Delsarte–Yudin bounds for 135 pure states on ℂP⁴ with the logarithmic repulsion −ln r

N = 135 pure states of a system with 5 levels act as classical particles. Unit vectors x and y have the distance r = √(1 − |⟨x,y⟩|²). The energy E sums −ln r over all 9045 pairs, and E₀ is its minimum.

Bounds are rounded outwards (lower ones down, upper ones up). Gaps come from the printed bounds.

With t = |⟨x,y⟩|², a pair has f(t) = −½ ln(1 − t). The zonal polynomials of ℂP⁴ are P₁ = (5t − 1)/4, P₂ = (21t² − 12t + 1)/10, P₃ = (84t³ − 84t² + 21t − 1)/20, P₄ = (330t⁴ − 480t³ + 216t² − 32t + 1)/35, … By the addition theorem, each structure factor S_k = 1 + (2/135) Σ_pairs P_k(t) is a sum of squares. For h = Σ c_k P_k,
E = 9112.5 c₀ − 67.5 h(1) + Σ_pairs (f − h) + 67.5 Σ_(k≥1) c_k S_k,
so E₀ ≥ 9112.5 c₀ − 67.5 h(1) if h ≤ f and c₁, c₂, … ≥ 0.

Where should h touch f? The uniform moments are ⟨t^j⟩ = 1/5, 1/15, 1/35, 1/70, … If S₁ to S_m vanished, a particle's 134 partners would have Σ t^j = 135⟨t^j⟩ − 1 = 26, 8, 20/7, 13/14, … up to j = m. Rule m, the Gauss or Radau quadrature for these sums, puts w partners at each root t of a polynomial. As f's derivatives are nonnegative, its Hermite interpolant there is an h ≤ f. Each has c_k ≥ 0, and proves E₀ ≥ 67.5 Σ w f. The last column is the rule's own 1 + Σ w P_(m+1)(t), which no real configuration can make negative. All entries are calculated from the unrounded t and w.
m | polynomial | t (w) | f(t) | lower bound | S_(m+1)
1 | 67t − 13 | 0.194 (134) | 0.1079 | 975.5 | −6.2
2 | t(13t − 4) | 0 (49.5), 4/13 (84.5) | 0, 0.1839 | 1048.70 | −1.7
3 | 77t² − 34t + 2 | 0.070 (78.88), 0.372 (55.12) | 0.03622, 0.2323 | 1057.37 | 1.2
At m = 4, the rule has a root outside (0, 1). Rule 3 has S₅ = 1.8, S₆ = 0.21, S₇ = 1.2, S₈ = 1.1, S₉ = 0.88, and nothing negative up to k = 16, so by duality those degrees add nothing.

For an explicit h of degree 3, round the nodes to 0.05, 0.05, 0.35, 0.35 (doubled where h is tangent). Calculated unrounded and shown to 6 decimals, f's divided differences are
order 0: 0.025647, 0.025647, 0.215391, 0.215391
order 1: 0.526316, 0.632483, 0.769231
order 2: 0.35389, 0.455827
order 3: 0.339791
h = 0.025647 + 0.526316(t − 0.05) + 0.35389(t − 0.05)² + 0.339791(t − 0.05)²(t − 0.35)
= −0.000082 + 0.503669t + 0.200984t² + 0.339791t³
= 0.123759 + 0.582188 P₁ + 0.257512 P₂ + 0.080903 P₃.
Here f − h = (t − 0.05)²(t − 0.35)² f⁽⁴⁾(ξ)/24 ≥ 0, h(1) = 1.044362 and E₀ ≥ 1057.2.

The best of 119 numerical descents has, numerically, 135 inequivalent sites, with t from 4×10⁻⁵ to 0.515. Its verified energy gives 1057.37 ≤ E₀ ≤ 1058.39. Random positions average 1130.63, so the correlation energy (the amount that the upper bound saves) is 72.24. Relative to the correlation energy, the gap is 115% at degree 1, 13% at 2 and 1.4% at 3.

Of the remaining gap of 1.02, Σ (f − h) supplies 90.7% (all shares are uncertified, and from unrounded values). Here the trial's pairs are assigned to the relaxed optimum's nearest shell in t:
r | partners, relaxed | partners, trial | share of gap
0.793 | 55.1 | 53.79 | 52.1%
0.964 | 78.9 | 80.21 | 38.6%
The S_k supply 9.3%. Forbidding P_k at degree 3 adds the last column to the relative gap. A 0 means zero within the solvers' tolerance.
k | c_k | relaxed S_k | trial S_k | share of gap | loss
1 | 0.584 | 0 | 1.1×10⁻⁶ | under 0.1% | 1100%
2 | 0.263 | 0 | 0.00025 | 0.4% | 113%
3 | 0.0878 | 0 | 0.015 | 8.9% | 12%

No slack term can exceed the gap, so a ground state has every r ≥ 0.12 (by interval bounds on the last f − h; the trial's least is 0.697) and S₁ ≤ 1.02/(67.5c₁) ≤ 0.026.